Finite-size gap criteria for an AKLT chain with uniaxial anisotropy

On an infinite chain with the spin-1 states |+⟩, |0⟩, |−⟩, Ω has amplitudes ⋯A(s₁)A(s₂)⋯, where
A(+) = [[0,1/2], [0,0]]
A(0) = [[1,0], [0,−1]]
A(−) = [[0,0], [−1,0]]
In H = Σhᵢ, each h projects 2 adjacent sites on the kernel of their density matrix in Ω. Bound the bulk gap Δ.

All bounds are rounded outwards (lower ones down, upper ones up). The percentage width comes from the printed bounds, as does the factor after “at least”, which is rounded down.

The entries of A(s₁)A(s₂) give the 2-site states that occur in Ω:
(1,1): −(1/2)|+−⟩ + |00⟩
(1,2): −(1/2)|+0⟩ + (1/2)|0+⟩
(2,1): |0−⟩ − |−0⟩
(2,2): |00⟩ − (1/2)|−+⟩
They span 4 of 9 dimensions. Products of length 2 span all 2×2 matrices and 3 sites have exactly 4 zero-energy states. So on any longer stretch those differ only by their end indices, and Ω is the infinite chain's only one. The range of h is the orthogonal complement, spanned by these orthogonal vectors (squared norms in brackets):
φ₁ = |++⟩ (1)
φ₂ = |−−⟩ (1)
φ₃ = |+0⟩ + |0+⟩ (2)
φ₄ = 2|+−⟩ + |00⟩ + 2|−+⟩ (9)
φ₅ = |0−⟩ + |−0⟩ (2)

H² is H plus anticommutators, and only those of overlapping terms can be negative. Projectors obey {h₁,h₂} ≥ −c(h₁ + h₂), where c² is the largest eigenvalue x < 1 of h₁h₂. Its distinct blocks with such an x above 0, with the inner products of the unnormalized vectors:
φ₁|0⟩, φ₃|+⟩ against |0⟩φ₁, |+⟩φ₃: [[0,1], [1,1]]; (4x − 1)(x − 1) = 0; x = 1/4
φ₁|−⟩, φ₃|0⟩, φ₄|+⟩ against |−⟩φ₁, |0⟩φ₃, |+⟩φ₄: [[0,0,2], [0,1,1], [2,1,4]]; (81x − 16)(4x − 1)(x − 1) = 0; x = 1/4
φ₃|−⟩, φ₄|0⟩, φ₅|+⟩ against |−⟩φ₃, |0⟩φ₄, |+⟩φ₅: [[0,2,1], [2,1,2], [1,2,0]]; (324x − 49)(4x − 1)(x − 1) = 0; x = 1/4
So c ≤ 1/2: H² ≥ (1 − 2c)H just fails.

Finite-size criteria. Let εₘ be the least nonzero level of m consecutive terms. Here ε₆ ≥ 0.1524, so for weights wⱼ the translates of (Σwⱼhⱼ)² sum to at least ε₆(Σwⱼ)²H/6, by Cauchy–Schwarz. That sum counts the products of terms n apart with weight qₙ = Σwⱼwⱼ₊ₙ. Compared with q₁H², it lacks only products of commuting terms, which are ≥ 0, and h² = h bounds its excess.
Knabe's flat weights: w = (1, 1, 1, 1, 1, 1), q = (6, 5, 4, 3, 2, 1), so 5H² + H ≥ (6²/6)·0.1524H, which is empty unless ε₆ > 1/6.
Gosset and Mozgunov's j(m + 1 − j): w = (3, 5, 6, 6, 5, 3), q = (140, 126, 96, 61, 30, 9), so 126H² + 14H ≥ (28²/6)·0.1524H, and Δ ≥ 0.0469.

The transfer map E(X) = ΣA(s)XA(s)ᵀ is [[4,1], [4,4]]/4 on X₁₁,X₂₂ and −1 on X₁₂ (likewise transposed). From (x + 1)²(2x − 1)(2x − 3) = 0 its top eigenvalue is λ = 3/2, with left eigenvector L = diag(2, 1) and right R = diag(1, 2). The next in modulus is −1, so the correlation length is 2.47.

Upper bound. Superpose, with phases zˣ = e^(ikx), the states in which site x has B in place of A, where B(+) = 0, B(0) = e₁₂, B(−) = e₁₁ in matrix units eᵢⱼ. A term of H feels only the copies with B under it, and each φ with N ≠ 0 contributes:
φ | N = ⟨φ|BA + zAB⟩ | tr(N†LNR)/‖φ‖²
φ₂ | −ze₂₁ | 1
φ₄ | ze₁₂ | 4/9
φ₅ | ze₁₁ − ze₂₂ | 2
The sum 31/9, over λ²tr(LR) = 9, is the energy per site: 31/81 at k = π. Copies 0,1,2,3 sites apart overlap by 1, −2/3, 4/9, −8/27, and the Fourier sum of all overlaps is the squared norm per site, 5. So Δ ≤ 31/405. The single mode Σₓe^(ikx)(Oₓ − ⟨O⟩)Ω with O = |0⟩⟨+| and k = π gives 17/135. Optimizing B on 1, 2, 3, 4, 5 sites (8, 24, 72, 216, 648 parameters, 2 s) gives Δ ≤ 0.0763, 0.0757, 0.0756, 0.0755, 0.0755 at k = π.

The lower bounds from each length follow, except Knabe's, which is never positive. A semidefinite program also finds a γ for which H² − γH splits into positive m-term pieces and positive distant products, so Δ ≥ γ.
m | largest matrix | εₘ ≥ | Gosset–Mozgunov | unknowns in the program | γ | seconds
2 | 7 | 1/2 | none | 5 | none | 0.01
3 | 19 | 0.3130 | 0.0180 | 59 | 0.0406 | 0.07
4 | 51 | 0.2266 | 0.0316 | 525 | 0.0583 | 0.2
5 | 141 | 0.1801 | 0.0407 | 4407 | 0.0671 | 17
6 | 393 | 0.1524 | 0.0469 | – | not run | 0.3

So 0.0671 ≤ Δ ≤ 0.0755, a width of 11% of the upper bound. The level ε₆ exceeds Δ by a factor of at least 2.0.

Multiplying A(0) by t and rebuilding h gives these brackets, from γ on 4 terms and B on 4 sites:
t | correlation length | Δ
1/3 | 2.21 | 0.0915 to 0.0922
1/2 | 0.910 | 0.348 to 0.351
1 | 2.47 | 0.0583 to 0.0755
2 | 8.49 | 0.00388 to 0.00690
3 | 18.5 | 0.000767 to 0.00146